The Hartree–Fock weight in quartet MgAs, from energy moments

MgAs has a bond of 2.67 Å, with z pointing from Mg to As. Ĥ is the Coulomb Hamiltonian of 7 electrons (38 more are frozen) in 8 orbitals: 10σ² 11σ² 5π² 12σ¹ of Hartree–Fock (ROHF) in cc-pVTZ, and the 3 virtual combinations closest to the ANO-RCC-MB space. Its rounded integrals define a finite-basis problem, not the continuum one. Energies are in mEh, with totals counted from E(ROHF) = −2433.852 Eh. The spin-averaged Fock levels are 10σ −675 (87% on As), 11σ −321 (73% on As), 5π −135 (96% on As), 12σ −116 (89% on Mg), 6π 80 (96% on Mg) and 13σ 195 (72% on Mg). Percentages are uncertified weights of orbitals on atoms and, below, of vectors in excitations i → a of the ROHF determinant (only the largest are listed).

ψ is the lowest of 352 ⁴A₂ states (in C₂v), with energy E₀. Bound w = |⟨Φ|ψ⟩|², for the ROHF determinant Φ, from its Lanczos coefficients a_k (diagonal) and b_k, which encode its energy moments, and a sharp floor under the second level. Bounds are rounded outwards. Widths are taken from the printed bounds; other table entries, intermediate steps and diagnostics use unrounded values.

As exceptions, (V/D)², the share of the variance and the share of the slack come from the printed numbers.

The second ⁴A₂ level (67% 11σ → 12σ), rounded down, is β = 72. A verified Cholesky factorization of Ĥ − β plus a rank-one term proves that only ψ lies below it (this step needs the whole matrix, and is not timed below). So w is Φ's whole weight below 72. These are the heaviest excitations in ψ, each with the norm V and mean energy D of its part of ĤΦ, and the first-order weight (V/D)² (all uncertified):
excitation | coupling V | energy D | (V/D)² | weight in ψ
11σ → 12σ | 0 | – | 0 | 0.021
11σ → 13σ | 33 | 314 | 0.011 | 0.021
11σ 12σ → 6π² | 29 | 344 | 0.0071 | 0.015
11σ² → 13σ² | 38 | 638 | 0.0035 | 0.0038
11σ² → 6π² | 25 | 613 | 0.0017 | 0.0034

Their V² make up 40% of the variance, b₁² = 100.58². With a₁ = 0, Cantelli's inequality gives w ≥ 72²/(72² + 100.58²) ≈ 0.338. Next, a₂ = 677.21, so the Ritz values are 338.605 ∓ √(338.605² + 100.58²) = −14.62 and 691.83. As E₀ is below the first, averaging (Ĥ − 691.83)² in Φ gives w ≤ (100.58² + 691.83²)/706.45² ≈ 0.980 (Gauss). For the other side, the pivots of the Lanczos matrix minus β start from d₁ = −72, with d₂ = 677.21 − 72 + 100.58²/72 = 745.7. Closing the chain with a* = β + b₂²/d₂ = 72 + 389.29²/745.7 = 275.2 makes β an eigenvalue, with the levels −41.9, 72 and 922.4 (Gauss–Radau) and the lowest eigenvector (1, −0.4168, 0.5116). No spectrum with these moments has less weight below β (Chebyshev–Markov–Stieltjes), so w ≥ 1/(1 + 0.4168² + 0.5116²) ≈ 0.696.

Repeating this for 10 steps (1 ms to find a_k and b_k), the lowest levels also enclose E₀ (Lehmann, Ritz). The last column uses the uncertified w = 0.91440:
k | a_k | b_k | d_k | a* | E₀ ≥ | E₀ ≤ | w ≥ | w ≤ | width/(1 − w)
1 | 0 | 101 | −72 | −68 | −140.5 | 0 | 0.338 | 1 | 7.7
2 | 677 | 389 | 746 | 275 | −42.0 | −14.6 | 0.696 | 0.980 | 3.3
3 | 1043 | 536 | 768 | 446 | −26.9 | −18.3 | 0.842 | 0.964 | 1.4
4 | 1256 | 812 | 809 | 886 | −23.8 | −19.6 | 0.884 | 0.955 | 0.83
5 | 1662 | 862 | 776 | 1030 | −22.9 | −20.5 | 0.899 | 0.945 | 0.54
6 | 1828 | 890 | 797 | 1066 | −22.4 | −21.1 | 0.907 | 0.936 | 0.34
7 | 1820 | 929 | 754 | 1216 | −22.23 | −21.57 | 0.910 | 0.928 | 0.21
8 | 1946 | 868 | 730 | 1105 | −22.16 | −21.83 | 0.9123 | 0.9219 | 0.11
9 | 1861 | 884 | 756 | 1105 | −22.12 | −21.95 | 0.9132 | 0.9185 | 0.062
10 | 1791 | 733 | 686 | 856 | −22.099 | −22.027 | 0.9138 | 0.9165 | 0.032

At k = 3, 59% of the slack is in the lower bound, whose spectrum puts 0.14 at 72. The true second level has 0.046, and the heaviest excited levels have 0.046 at 73 (67% 11σ → 12σ), 0.0069 at 151 (50% 5π → 6π) and 0.0047 at 458 (44% 11σ² → 12σ 13σ), uncertified. Lowering β to 25 or −3 would leave w ≥ 0.612 or 0.159. Knowing E₀ = −22.08 would give Eckart's w ≥ 72/94.08 ≈ 0.765, and Gordon's w ≤ 1/(1 + (22.08/100.58)²) ≈ 0.955, and then [0.883, 0.938] at k = 2, [0.906, 0.927] at k = 3 and [0.9107, 0.9207] at k = 4.

Varying Mg–As, with new orbitals each time:
Mg–As | b₁ | a₂ | b₂ | β | w ≥ (Cantelli) | w at k = 2 | w later | heaviest excitation
2.30 Å | 97 | 794 | 408 | 102 | 0.527 | [0.833, 0.986] | [0.9503, 0.9538] at k = 8 | 0.87% 11σ 12σ → 6π²
2.67 Å | 101 | 677 | 389 | 72 | 0.338 | [0.696, 0.980] | [0.9138, 0.9165] at k = 10 | 2.1% 11σ → 12σ
4.30 Å | 99 | 331 | 117 | 66 | 0.306 | [0.806, 0.929] | [0.9179, 0.9228] at k = 4 | 5.1% 11σ² → 6π²

So w is lower at 2.67 Å than at any other value shown.